Concavity in a coupling for Rydberg atoms with blockade on the complete bipartite graph of 2 + 3 sites

The bonds ⟨ij⟩ are 1–3, 1–4, 1–5, 2–3, 2–4, 2–5. Each atom is 0 or 1 (excited, at energy δ), and bonded atoms are never both excited. Each allowed flip has amplitude −g. Bound the lowest eigenvalue E(δ) over the whole range given, and at its midpoint the ground-state mean O of dH/dδ, which is the number of excited sites.
  (a) g = 2 on sites 1, 2 and 1 elsewhere; −1 ≤ δ ≤ 1
  (b) g = 2; −2 ≤ δ ≤ 0
  (c) g = 2 on sites 1, 2 and 1 elsewhere; −7 ≤ δ ≤ −1
  (d) g = 1; −6 ≤ δ ≤ −2

Bounds are rounded outwards (lower ones down, upper ones up). Percentages come from the rounded numbers as printed.

(a) No off-diagonal element is positive, so by Perron–Frobenius some ground state is nonnegative and has every symmetry. Up to the site permutations (3 4 5), (1 2) and (3 4), the amplitudes (with their weights) are ψ₁ on 00000 (1), ψ₂ on 10000 (2), ψ₃ on 00100 (3), ψ₄ on 11000 (1), ψ₅ on 00110 (3), ψ₆ on 00111 (1). The weight w counts the configurations that share an amplitude. H is symmetric for the squared norm Σ wψ², and ⟨H⟩ = Σ wψ(Hψ)/Σ wψ². On the amplitudes, H acts as
  (Hψ)₁ = −4ψ₂ − 3ψ₃
  (Hψ)₂ = −2ψ₁ + δψ₂ − 2ψ₄
  (Hψ)₃ = −ψ₁ + δψ₃ − 2ψ₅
  (Hψ)₄ = −4ψ₂ + 2δψ₄
  (Hψ)₅ = −2ψ₃ + 2δψ₅ − ψ₆
  (Hψ)₆ = −3ψ₅ + 3δψ₆

For any positive ψ, the lowest level is a weighted average of the entry-by-entry ratios Hψ/ψ, as the overlap of ψ with that nonnegative ground state shows. So the least ratio is a lower bound (Barta). Barta's bound at the two ends:
  at δ = −1, ψ = (49, 50, 21, 60, 21, 27) gives Hψ = (−263, −268, −112, −320, −111, −144) and E ≥ −263/49 ≥ −5.37
  at δ = 1, ψ = (18, 12, 5, 9, 2, 1) gives Hψ = (−63, −42, −17, −30, −7, −3) and E ≥ −7/2 = −3.5
A minimum of linear functions is concave, so in between E lies above the chord through these bounds: E ≥ −4.435 + 0.935δ.

The trial state (12, 10, 4, 9, 2, 1) gives
  E ≤ [−624 − 840 − 192 − 360 − 54 − 6 + (200 + 48 + 162 + 24 + 3)δ]/(144 + 200 + 48 + 81 + 12 + 1) = (−2076 + 437δ)/486,
so −4.435 ≤ E(0) ≤ −4.27. The midpoint's ground state is a trial state at both ends, so E(midpoint ± s) ≤ E(midpoint) ± sO. Thus (−3.5 + 4.27) ≤ O ≤ (−4.27 + 5.37), or 0.770 ≤ O ≤ 1.100. Numerically (uncertified) E(0) ≈ −4.276 and O ≈ 0.921, so the range is 36% of |O|.

(b) Now
  (Hψ)₁ = −4ψ₂ − 6ψ₃
  (Hψ)₂ = −2ψ₁ + δψ₂ − 2ψ₄
  (Hψ)₃ = −2ψ₁ + δψ₃ − 4ψ₅
  (Hψ)₄ = −4ψ₂ + 2δψ₄
  (Hψ)₅ = −4ψ₃ + 2δψ₅ − 2ψ₆
  (Hψ)₆ = −6ψ₅ + 3δψ₆

Barta's bound at the two ends:
  at δ = −2, ψ = (15, 5, 21, 4, 33, 53) gives Hψ = (−146, −48, −204, −36, −322, −516) and E ≥ −322/33 ≥ −9.76
  at δ = 0, ψ = (49, 20, 38, 13, 35, 34) gives Hψ = (−308, −124, −238, −80, −220, −210) and E ≥ −44/7 ≥ −6.29
The chord gives E ≥ −6.29 + 1.735δ.

The trial state (8, 3, 9, 2, 11, 14) gives
  E ≤ [−528 − 120 − 1620 − 24 − 2112 − 924 + (18 + 243 + 8 + 726 + 588)δ]/(64 + 18 + 243 + 4 + 363 + 196) = (−5328 + 1583δ)/888,
so −8.025 ≤ E(−1) ≤ −7.78. The ends then give (−6.29 + 7.78) ≤ O ≤ (−7.78 + 9.76), or 1.490 ≤ O ≤ 1.980. Numerically E(−1) ≈ −7.785 and O ≈ 1.753, so the range is 28% of |O|.

(c) Now
  (Hψ)₁ = −4ψ₂ − 3ψ₃
  (Hψ)₂ = −2ψ₁ + δψ₂ − 2ψ₄
  (Hψ)₃ = −ψ₁ + δψ₃ − 2ψ₅
  (Hψ)₄ = −4ψ₂ + 2δψ₄
  (Hψ)₅ = −2ψ₃ + 2δψ₅ − ψ₆
  (Hψ)₆ = −3ψ₅ + 3δψ₆

Barta's bound at the two ends:
  at δ = −7, ψ = (1, 1, 1, 1, 5, 35) gives Hψ = (−7, −11, −18, −18, −107, −750) and E ≥ −150/7 ≥ −21.43
  at δ = −1, ψ = (49, 50, 21, 60, 21, 27) gives Hψ = (−263, −268, −112, −320, −111, −144) and E ≥ −263/49 ≥ −5.37
The chord gives E ≥ −2.698 + 2.676δ, with its left end kept and its slope rounded down.

The trial state (0, 0, 1, 0, 4, 15) gives
  E ≤ [−24 − 204 − 180 + (3 + 96 + 675)δ]/(3 + 48 + 225) = (−408 + 774δ)/276,
so −13.402 ≤ E(−4) ≤ −12.69. The ends then give (−5.37 + 12.69)/3 ≤ O ≤ (−12.69 + 21.43)/3, or 2.440 ≤ O ≤ 2.914. Numerically E(−4) ≈ −12.708 and O ≈ 2.841, so the range is 17% of |O|.

(d) Now
  (Hψ)₁ = −2ψ₂ − 3ψ₃
  (Hψ)₂ = −ψ₁ + δψ₂ − ψ₄
  (Hψ)₃ = −ψ₁ + δψ₃ − 2ψ₅
  (Hψ)₄ = −2ψ₂ + 2δψ₄
  (Hψ)₅ = −2ψ₃ + 2δψ₅ − ψ₆
  (Hψ)₆ = −3ψ₅ + 3δψ₆

Barta's bound at the two ends:
  at δ = −6, ψ = (1, 1, 1, 1, 4, 24) gives Hψ = (−5, −8, −15, −14, −74, −444) and E ≥ −37/2 = −18.5
  at δ = −2, ψ = (4, 1, 9, 1, 21, 50) gives Hψ = (−29, −7, −64, −6, −152, −363) and E ≥ −7.26
The chord gives E ≥ −1.64 + 2.81δ.

The trial state (0, 0, 1, 0, 4, 15) gives
  E ≤ [−24 − 204 − 180 + (3 + 96 + 675)δ]/(3 + 48 + 225) = (−408 + 774δ)/276,
so −12.880 ≤ E(−4) ≤ −12.69. The ends then give (−7.26 + 12.69)/2 ≤ O ≤ (−12.69 + 18.5)/2, or 2.715 ≤ O ≤ 2.905. Numerically E(−4) ≈ −12.708 and O ≈ 2.842, so the range is 6.7% of |O|.